Ground-state phase diagram of the Ising model on the square-hexagon-dodecagon lattice

The infinite square-hexagon-dodecagon lattice has sites (1,−4), (3,−4), (4,−3), (4,−1), (−4,1), (3,1), (4,2), (−4,3), (1,3), (−3,4), (−1,4), (2,4), repeated with periods (5,5) and (−5,10), with metric R² = x² + xy + y². Each site has a spin σ = ±1, and H = Σ J σᵢσⱼ, counting each pair once, with couplings labelled by symmetry class.

class | R² | example | pairs per site
1 | 3 | (3,1) to (4,2) | 1/2
1′ | 3 | (4,−1) to (3,1) | 1/2
2 | 4 | (3,1) to (1,3) | 1/2

Bound the ground-state energy per site, E₀, for all real J₁, J₁′ and J₂.

With spatial averages C = ⟨σᵢσⱼ⟩, the energy per site is E = (1/2)J₁C₁ + (1/2)J₁′C₁′ + (1/2)J₂C₂. An inequality that holds in every state of a small cluster can be averaged over all the cluster's symmetry images. That makes it a linear constraint on these moments in any configuration, periodic or not. Below, a, b, c, … are the values on a cluster's sites, in order, and brackets give the classes of their pairs.

On the regular hexagon a (3,1), b (4,2), c (6,1), d (7,−1), e (6,−2), f (4,−1) [ab, cd, ef in class 1; bc, de, fa in 1′], one of a = b, b ≠ c, c = d, d ≠ e, e = f, f ≠ a must fail. Their failure rates obey 3(1 − C₁)/2 + 3(1 + C₁′)/2 ≥ 1, or L₁ = 4 − 3C₁ + 3C₁′ ≥ 0.
On the regular hexagon a (3,1), b (4,−1), c (6,−2), d (7,−1), e (6,1), f (4,2) [bc, de, fa in 1; ab, cd, ef in 1′], one of a = b, b ≠ c, c = d, d ≠ e, e = f, f ≠ a must fail. Their failure rates obey 3(1 − C₁′)/2 + 3(1 + C₁)/2 ≥ 1, or L₂ = 4 + 3C₁ − 3C₁′ ≥ 0.

These, with the obvious 1 + C₁ ≥ 0, 1 − C₁ ≥ 0, 1 + C₁′ ≥ 0, 1 − C₁′ ≥ 0, 1 + C₂ ≥ 0 and 1 − C₂ ≥ 0, enclose a polytope with 12 vertices. As E is linear, its least value at a vertex bounds E₀ from below.

vertex | k with Lₖ = 0 | C₁ | C₁′ | C₂ | E
I | – | 1 | 1 | 1 | (J₁ + J₁′ + J₂)/2
II | – | 1 | 1 | −1 | (J₁ + J₁′ − J₂)/2
III | 1 | 1 | −1/3 | 1 | (3J₁ − J₁′ + 3J₂)/6
IV | 1 | 1 | −1/3 | −1 | (3J₁ − J₁′ − 3J₂)/6
V | 2 | −1 | 1/3 | 1 | (J₁′ + 3J₂ − 3J₁)/6
VI | 2 | −1 | 1/3 | −1 | (J₁′ − 3J₁ − 3J₂)/6
VII | – | −1 | −1 | 1 | (J₂ − J₁ − J₁′)/2
VIII | – | −1 | −1 | −1 | (−J₁ − J₁′ − J₂)/2
IX | 1 | 1/3 | −1 | 1 | (J₁ − 3J₁′ + 3J₂)/6
X | 1 | 1/3 | −1 | −1 | (J₁ − 3J₁′ − 3J₂)/6
XI | 2 | −1/3 | 1 | 1 | (3J₁′ + 3J₂ − J₁)/6
XII | 2 | −1/3 | 1 | −1 | (3J₁′ − J₁ − 3J₂)/6

Periodic structures realize these:
I: σ = +1 everywhere.
II: σ = −1 only where x − y ≡ 2 mod 3 (12-site cell).
III: σ = +1 only where 2x + y ≡ 2, 13 mod 15 (12-site cell).
IV: σ = −1 only where x + 2y ≡ 2, 7, 10 mod 15 (12-site cell).
V: σ = −1 only at (4,−3), (4,−1), (3,1), (1,3), (−3,4), (−1,4), with periods (5,5), (−5,10) (12-site cell).
VI: σ = −1 only at (4,−3), (3,1), (8,1), (−3,4), (2,4), (1,8), with periods (5,5), (−5,10) (12-site cell).
VII: σ = −1 only where x ≡ 1, 3 mod 5 (12-site cell).
VIII: σ = −1 only where 4x − y ≡ 4, 7, 8, 11 mod 15 (12-site cell).
IX: σ = −1 only at (2,−11), (2,−6), (4,−6), (3,1), (6,1), (8,1), (−11,2), (−6,2), (1,3), (−6,4), (1,6), (1,8), with periods (5,5), (15,−15) (24-site cell).
X: σ = −1 only at (2,−11), (1,−7), (4,−6), (4,−1), (−12,1), (8,1), (−6,2), (4,2), (1,3), (−3,4), (1,6), (1,11), with periods (5,5), (15,−15) (24-site cell).
XI: σ = −1 only where x − y ≡ 2, 5, 7, 23, 25, 28 mod 30 (24-site cell).
XII: σ = −1 only where x − y ≡ 2, 5, 10, 13, 22, 23 mod 30 (24-site cell).

As all 12 are realized, the bound is always exact. A realized vertex is a ground state wherever no adjacent vertex (in brackets) is lower, for example:
VI: J₂ ≥ 0 (V), J₁′ ≤ 0 (VIII), J₁ + J₁′ ≥ 0 (XII).
VII: J₁′ ≥ 0 (V), J₂ ≤ 0 (VIII), J₁ ≥ 0 (IX).
VIII: J₁′ ≥ 0 (VI), J₂ ≥ 0 (VII), J₁ ≥ 0 (X).
IX: J₁ + J₁′ ≥ 0 (III), J₁ ≤ 0 (VII), J₂ ≤ 0 (X).
X: J₁ + J₁′ ≥ 0 (IV), J₁ ≤ 0 (VIII), J₂ ≥ 0 (IX).
XI: J₁ ≥ 0 (I), J₁ + J₁′ ≤ 0 (V), J₂ ≤ 0 (XII).
XII: J₁ ≥ 0 (II), J₁ + J₁′ ≤ 0 (VI), J₂ ≥ 0 (XI).

The last table starts from the box in which each moment has its own range, and admits the Lₖ by cluster size. It counts the region's vertices and those that a structure realizes. The searches whose results were kept took under 0.01 s, with candidate clusters and inequalities already listed.

inequalities | vertices | realized | relative volume
none | 8 | 4 | 1.13
up to 6 sites | 12 | 12 | 1.00